Handy–Bessis bounds for the potential −1/r + r² + r⁴ (three dimensions, ℓ = 0)

A particle in three dimensions has H = p² + V(r), with V = −1/r + r² + r⁴ and ħ = 2m = 1. Its angular momentum is ℓ = 0. Bound the lowest level of this sector, E₀.

Bounds, including derived ones, are rounded outwards (lower ones down, upper ones up). Widths come from the printed numbers.

The reduced radial function u obeys −u″ + Uu = Eu, with U = V, and vanishes at the origin like r. The lowest state has no node, so μₜ = ∫rᵗ Gu dr, with G = r, are the moments of a positive measure. For a test function Gh, (H − E)Gh = GR with
  R = −h″ − 2r⁻¹h′ + (r⁴ + r² − r⁻¹ − E)h.
At E = E₀, ∫GRu dr = 0. Taking h = rᵗ gives
  μₜ₊₄ + μₜ₊₂ − Eμₜ − μₜ₋₁ − t(t + 1)μₜ₋₂ = 0
With μ₀ = 1, in terms of E, μ₁, μ₋₁, μ₂ and μ₃,
  μ₄ = E + μ₋₁ − μ₂
  μ₅ = 1 + Eμ₁ + 2μ₋₁ − μ₃
  μ₆ = 6 − E + μ₁ − μ₋₁ + μ₂ + Eμ₂
  μ₇ = −1 + 12μ₁ − Eμ₁ − 2μ₋₁ + μ₂ + μ₃ + Eμ₃

Their Hankel matrix must be positive, also when weighted by r⁻¹. For instance,
  μ₂μ₄ − μ₃² = Eμ₂ − μ₂² + μ₂μ₋₁ − μ₃² ≥ 0
  μ₃μ₅ − μ₄² = −E² + 2Eμ₂ + μ₃ − 2Eμ₋₁ + Eμ₁μ₃ − μ₂² + 2μ₂μ₋₁ − μ₃² + 2μ₃μ₋₁ − μ₋₁² ≥ 0
Where that fails, some h has R > 0, which the integral above forbids at E₀. At E = 2,
  h = r² − 4r + 4.2
  h′ = 2r − 4
  h″ = 2
  R = r⁶ − 4r⁵ + 5.2r⁴ − 4r³ + 2.2r² + 7r − 10.4 + 3.8r⁻¹
R is positive for r > 0, with minimum 0.33 at r ≈ 0.711. As h > 0 too, the local energy E + R/h exceeds E, and E₀ > 2 (Barta).
At E = 3.3,
  h = r⁴ − 5.1r³ + 7r² + 2.05r − 7.18
  h′ = 4r³ − 15.3r² + 14r + 2.05
  h″ = 12r² − 30.6r + 14
  R = r⁸ − 5.1r⁷ + 8r⁶ − 3.05r⁵ − 3.48r⁴ + 17.88r³ − 45.18r² + 47.435r − 20.356 + 3.08r⁻¹
R is positive for r > 0, with minimum 0.078 at r ≈ 1.21. Here h changes sign at r ≈ 1.86. Kept only where h < 0, so that hR < 0, the test function is a trial state of energy below E, so E₀ < 3.3.
The table has the best bounds found as more moments are used, each with an exactly checked h. Diagonalization guides the search for E. The interval's width is relative to the first excitation energy in this sector, E₁ − E₀ ≈ 8.59.

moments up to | matrix size | E₀ | width | seconds
r⁴ | 3 | none | — | 0.02
r⁶ | 4 | ≥ 2.3 | — | 0.03
r⁸ | 5 | [2.3, 3.25] | 0.11 | 0.04
r¹⁰ | 6 | [3.035, 3.25] | 0.025 | 0.04
r¹² | 7 | [3.036, 3.072] | 0.0042 | 0.05
r¹⁴ | 8 | [3.0639, 3.071] | 8.3×10⁻⁴ | 0.06
r¹⁶ | 9 | [3.0641, 3.06538] | 1.5×10⁻⁴ | 0.08
r²⁰ | 11 | [3.065098, 3.065134] | 4.2×10⁻⁶ | 0.1
r²⁴ | 13 | [3.0651233, 3.06512438] | 1.3×10⁻⁷ | 0.2

With moments up to r⁸: without the matrix weighted by r⁻¹, only E₀ ≥ 1.8 is found. Any positive factor may multiply both the measure and the test function, which changes the recursion. With moments up to r⁸, and factors scaled to the diagonalized state's size:

factor | E₀ | width
exp(−0.8r) | [2.74, 3.7] | 0.11
exp(−2r) | [2.77, 3.7] | 0.11
exp(−5r) | [2.81, 5.2] | 0.28
exp(−0.4r²) | [2.99, 3.27] | 0.033
exp(−r²) | [3.00, 3.078] | 0.0091
exp(−3r²) | [−178.4, 5.4] | 21

With the factor exp(−r²),
  R = −h″ + (4r − 2r⁻¹)h′ + (r⁴ − 3r² + 6 − r⁻¹ − E)h
  μₜ₊₄ − 3μₜ₊₂ + [2(2t + 3) − E]μₜ − μₜ₋₁ − t(t + 1)μₜ₋₂ = 0
At E = 2.97,
  h = r⁴ − 7r³ + 15r² − 13r + 24
  h′ = 4r³ − 21r² + 30r − 13
  h″ = 12r² − 42r + 30
  R = r⁸ − 7r⁷ + 12r⁶ + 8r⁵ − 1.97r⁴ − 67.21r³ + 80.45r² − 22.39r − 4.28 + 2r⁻¹
R is positive for r > 0, with minimum 0.38 at r ≈ 0.426. Also h > 0, so E₀ > 2.97.
At E = 3.08,
  h = r⁴ + 10r³ − 31.55r² + 31.6r − 67.3
  h′ = 4r³ + 30r² − 63.1r + 31.6
  h″ = 12r² + 60r − 63.1
  R = r⁸ + 10r⁷ − 34.55r⁶ + 1.6r⁵ + 46.27r⁴ + 53.4r³ − 172.626r² + 130.222r − 38.816 + 4.1r⁻¹
R is positive for r > 0, with minimum 0.030 at r ≈ 0.789. Here h changes sign at r ≈ 2.42, so E₀ < 3.08.

moments up to | E₀ with this factor | width | seconds
r⁴ | none | — | 0.02
r⁶ | [2.4, 3.9] | 0.17 | 0.03
r⁸ | [3.00, 3.078] | 0.0091 | 0.04
r¹⁰ | [3.0637, 3.078] | 0.0017 | 0.05
r¹² | [3.0644, 3.0658] | 1.6×10⁻⁴ | 0.05
r¹⁴ | [3.06501, 3.065166] | 1.8×10⁻⁵ | 0.07
r¹⁶ | [3.0651214, 3.065142] | 2.4×10⁻⁶ | 0.08
r²⁰ | [3.06512397, 3.06512423] | 3.0×10⁻⁸ | 0.1

Perturbation theory about the Coulomb potential −4/r, whose lowest state is r exp(−2r), multiplies that state by 1 + h₁ + h₂ + …, with
  h₁ = (1440r − 345r² − 230r³ − 90r⁴ − 48r⁵)/960
  h₂ = (218920275r² + 31438050r³ + 30280950r⁴ + 27066480r⁵ + 13516160r⁶ + 8867520r⁷ + 2798880r⁸ + 663040r⁹ + 129024r¹⁰)/103219200
Its partial sums, of the terms as rounded, compare with the best bounds on E₀ as follows.

order | energy term | sum | (sum − nearer bound)/(E₁ − E₀)
0 and 1 | 133/32 ≈ 4.16 | 4.16 | 0.13
2 | ≈ −8.23 | −4.07 | −0.83
3 | ≈ 314.83 | 310.76 | 36

Let E* be the lowest level for ℓ = 1. With test functions r² exp(−r²) h,
  R = −h″ + (4r − 4r⁻¹)h′ + (r⁴ − 3r² + 10 − r⁻¹ − E)h
  μₜ₊₄ − 3μₜ₊₂ + [2(2t + 5) − E]μₜ − μₜ₋₁ − t(t + 3)μₜ₋₂ = 0
  μ₄ = −10 + E + μ₋₁ + 3μ₂
  μ₅ = 1 − 14μ₁ + Eμ₁ + 4μ₋₁ + 3μ₃
  μ₆ = −20 + 3E + μ₁ + 3μ₋₁ − 9μ₂ + Eμ₂
At E = 7.2,
  h = r⁴ − 6.4r³ + 11.6r² − 8.4r + 15
  h′ = 4r³ − 19.2r² + 23.2r − 8.4
  h″ = 12r² − 38.4r + 23.2
  R = r⁸ − 6.4r⁷ + 8.6r⁶ + 10.8r⁵ − r⁴ − 70.52r³ + 58.68r² + 46.48r − 65.6 + 18.6r⁻¹
R is positive for r > 0, with minimum 0.087 at r ≈ 0.634. Also h > 0, so E* > 7.2.
At E = 8,
  h = r² − 2r − 1.4
  h′ = 2r − 2
  h″ = 2
  R = r⁶ − 2r⁵ − 4.4r⁴ + 6r³ + 14.2r² − 13r − 10.8 + 9.4r⁻¹
R is positive for r > 0, with minimum 0.28 at r ≈ 0.909. Here h changes sign at r ≈ 2.55, so E* < 8.
Moments up to r²⁰ put E* in [7.30392671, 7.30392715], and E* − E₀ in [4.23880248, 4.23880318].